Weighted clusters for the spin-1/2 XXZ model on the J₁–J₂ Lieb lattice, J = (1, 0.2), Δ = −0.25

Spins 1/2 sit on the infinite J₁–J₂ Lieb lattice. Its 2D cell has three sites (A1, A2, B), and B(0,1) is B shifted by (0,1) cells. Each cell's eight bonds form two symmetry classes:
class 1, J₁ = 1: A1–B, A1–B(0,1), A2–B, A2–B(1,0) (first neighbours, making a connected net)
class 2, J₂ = 0.2: A1–A2, A1–A2(−1,0), A1–A2(0,1), A1–A2(−1,1) (second neighbours, making a connected net)
H = Σ J (SˣᵢSˣⱼ + SʸᵢSʸⱼ + Δ SᶻᵢSᶻⱼ) counts each bond once, with Δ = −0.25 and ħ = 1. Bound the ground-state energy per site, e.

Bounds are rounded outwards (lower ones down, upper ones up), and a tiny safety margin can shift even round values. Unless stated otherwise, gaps and percentages come from the printed numbers.

Let t₁, t₂ be the means of ⟨SˣSˣ + SʸSʸ⟩ over each class and z₁, z₂ those of ⟨SᶻSᶻ⟩ over each class. Then e = (4/3)t₁ + (4/15)t₂ − (1/3)z₁ − (1/15)z₂. One bond splits by its total Sᶻ, with levels −0.4375, 0.5625, −0.0625 in class 1; −0.0875, 0.1125, −0.0125 in class 2. Term by term, e ≥ −(4/3) × 0.4375 − (4/3) × 0.0875 = −0.7000.

Any state bounds e from above. These repeat a unit along the given cell vectors, perhaps with commuting or disjoint gates on top, so that interval arithmetic can evaluate them on the infinite lattice.
optimized unit | repeated by | e ≤
three unentangled spins | (1,0) (0,1) | −0.2666
three spins with 8 commuting gates exp(−iθSᶻSᶻ), one a bond, in local axes | (1,0) (0,1) | −0.2929
one 12-site cluster | (2,0) (0,2) | −0.2891
one 16-site and one 8-site cluster joined by five 4-site gates | (3,−2) (1,2) | −0.2964

For Anderson's cluster bound, spread one cell's total couplings, 4 for t₁, 0.8 for t₂, −1 for z₁ and −0.2 for z₂, over the matching terms in a cluster, to make an operator W. Averaged over its symmetry copies, ⟨W⟩ = 3e in the ground state, so e ≥ λ/3 for its lowest eigenvalue λ. The weights can be tuned, and other terms added with weights that cancel over equivalent places, since neither changes that average. These are six of 49 clusters tried with tuned weights, each the best trade-off of bound and simplicity in its size range, except V, picked as a weaker contrast:
I, B with its four neighbours: B, A1, A2, A1(0,−1), A2(−1,0)
II, B with its four neighbours and two further sites: B, A1(0,−1), A1, A2, A2(−1,0), B(1,0), B(−1,0)
III, A1 with its six neighbours and two further sites: A1, B, B(0,1), A1(0,1), A1(0,−1), A2, A2(−1,0), A2(0,1), A2(−1,1)
IV, A1 with its six neighbours and four further sites: A1, B, B(0,1), A1(0,1), A1(0,−1), B(0,−1), B(0,2), A2, A2(−1,0), A2(0,1), A2(−1,1)
V, a class-2 square with four of its 13 neighbours and four further sites: A1, A2, A1(0,−1), A2(−1,0), B(1,0), B(−1,0), B(0,1), B(0,−1), A1(0,1), A2(1,0), A1(0,−2), A2(−2,0)
VI, A1 with its six neighbours and six further sites: A1, B, B(0,1), A1(0,1), A1(0,−1), A2, A2(−1,0), A2(0,1), A2(−1,1), A1(1,0), A1(−1,0), B(0,−1), B(0,2)

The table has certified lower bounds on e, with the number of free weights in brackets. The gap is from a row's best bound to the best trial state's energy, relative to that energy's magnitude, 0.2964.
cluster | sites | bonds by class | equal weights | tuned weights | added pair terms | added four-site terms | gap | seconds
I | 5 | 4+4 | −0.3104 | none free | none free | none free | 4.7% | <0.1
II | 7 | 6+4 | −0.3568 | −0.3079 (4) | −0.3077 (6) | −0.3077 (14) | 3.8% | 0.5
III | 9 | 8+8 | −0.3070 | −0.3046 (6) | −0.3039 (8) | −0.3038 (27) | 2.5% | 1
IV | 11 | 10+8 | −0.3310 | −0.3036 (8) | −0.3026 (16) | not run | 2.1% | 2
V | 12 | 8+4 | −0.4891 | −0.4838 (2) | −0.4709 (4) | not run | 59% | 1
VI | 13 | 10+12 | −0.3702 | −0.3034 (10) | −0.3018 (26) | not run | 1.8% | 7
On VI, tuned weights close 91% of the gap from −0.3702 and added pair terms 2.2%. The 11 sites of IV beat the 12 of V by 0.1683.

Number the sites of IV from 1 to 11. Each row's terms share its weight evenly.
for | terms | equal weight | mean in a ground state of that W | tuned weight
t₁ | 1–2, 1–3 | 0.8 | −0.289 | 1.54
t₁ | 2–5, 3–4 | 0.8 | −0.157 | 1.1
t₁ | 2–8, 2–9, 3–10, 3–11 | 1.6 | −0.304 | 1.28
t₁ | 4–7, 5–6 | 0.8 | −0.470 | 0.08
t₂ | 1–8, 1–9, 1–10, 1–11 | 0.4 | 0.234 | 0.2
t₂ | 4–10, 4–11, 5–8, 5–9 | 0.4 | 0.106 | 0.6
z₁ | 1–2, 1–3 | −0.2 | −0.071 | −0.75
z₁ | 2–5, 3–4 | −0.2 | −0.020 | −0.51
z₁ | 2–8, 2–9, 3–10, 3–11 | −0.4 | −0.070 | 0.3
z₁ | 4–7, 5–6 | −0.2 | −0.220 | −0.04
z₂ | 1–8, 1–9, 1–10, 1–11 | −0.1 | −0.010 | −0.34
z₂ | 4–10, 4–11, 5–8, 5–9 | −0.1 | 0.003 | 0.14
Equal weights let t₁ be −0.470 on 4–7 but −0.157 on the equivalent 2–5. Tuning gives these two terms the weights 0.040 and 0.55, and both means become −0.290 in a mixture of the tuned W's lowest states. For total Sᶻ = 1/2, 3/2, 5/2, 7/2, 9/2, W's lowest levels are −0.9108, −0.9050, −0.8875, −0.8423, −0.6303, and no other sector goes below the least of them. With these rounded weights, interval Cholesky factorization proves W ≥ −0.9109, so e ≥ −0.3037. The table's −0.3036 comes from a separate certificate, with the weights tuned to seven decimals.

That optimum still tells apart operators that the lattice makes equivalent. Added terms equalize the sets (a), (b) and (c) in turn, each the best of up to four tried, using three of the eight further free weights.
set | added terms | mean just before its turn | weight
(a) | SˣSˣ + SʸSʸ on 1–4, 1–5 | 0.280 | −0.268
(a) | SˣSˣ + SʸSʸ on 8–9, 10–11 | 0.300 | 0.268
(b) | Sᶻ₁Sᶻ₄, Sᶻ₁Sᶻ₅ | −0.042 | −0.139
(b) | Sᶻ₈Sᶻ₉, Sᶻ₁₀Sᶻ₁₁ | −0.030 | 0.139
(c) | SˣSˣ + SʸSʸ on 2–10, 2–11, 3–8, 3–9 | −0.227 | 0.031
(c) | SˣSˣ + SʸSʸ on 6–8, 6–9, 7–10, 7–11 | −0.245 | −0.031
The twelve earlier weights are now 1.289, 0.771, 1.822, 0.118, 0.144, 0.656, −0.337, −0.034, −0.539, −0.09, −0.436, 0.236. With this rounding, W ≥ −0.9083, so e ≥ −0.3028, a gain of 0.0009. With unrounded weights, the three steps bring 40%, 50% and 10% of the gain. The table's −0.3026 comes from a separate certificate, with all 16 free weights tuned to seven decimals.

The best lower bound is the table's entry for VI with added pair terms, whose certificate isn't printed. So −0.3018 ≤ e ≤ −0.2964, which is 0.0298 to 0.0352 below the unentangled state's −0.2666. Diagonalizing 12 sites with periods (2,0) (0,2) gives an uncertified −0.3053, which the lower bound rules out for the infinite lattice.
uncertified mean | optimum of cluster VI | best trial state | difference × coefficient in e
t₁ | −0.2878 | −0.2802 | 0.0101
t₂ | 0.2368 | 0.2251 | −0.0031
z₁ | −0.0553 | −0.0525 | −0.0009
z₂ | −0.0059 | 0.0055 | −0.0008
The last column adds up to 0.0053, which differs from cluster VI's gap of 0.0054 owing to rounding.

Retuning cluster IV, without added terms, at other values of Δ gives these bounds, beside its uncertified means:
Δ | e ≥ | t₁ | t₂ | z₁ | z₂
−0.85 | −0.3401 | 0.00 | 0.00 | 0.25 | 0.25
−0.65 | −0.2787 | −0.24 | 0.18 | −0.001 | 0.06
−0.45 | −0.2894 | −0.29 | 0.23 | −0.05 | −0.003
−0.05 | −0.3199 | −0.29 | 0.24 | −0.06 | −0.01
0.15 | −0.3377 | −0.29 | 0.24 | −0.07 | −0.01
0.55 | −0.3772 | −0.29 | 0.23 | −0.08 | −0.01
Used as a trial state at another Δ, the original ground state has energy e + ((4/3)z₁ + (4/15)z₂)(Δ + 0.25), which can't be below that row's bound. Since e ≤ −0.2964, Δ = 0.55 gives (4/3)z₁ + (4/15)z₂ ≥ (−0.3772 + 0.2964)/0.8 ≥ −0.101 and Δ = −0.65 gives (4/3)z₁ + (4/15)z₂ ≤ (−0.2787 + 0.2964)/(−0.4) ≤ −0.044.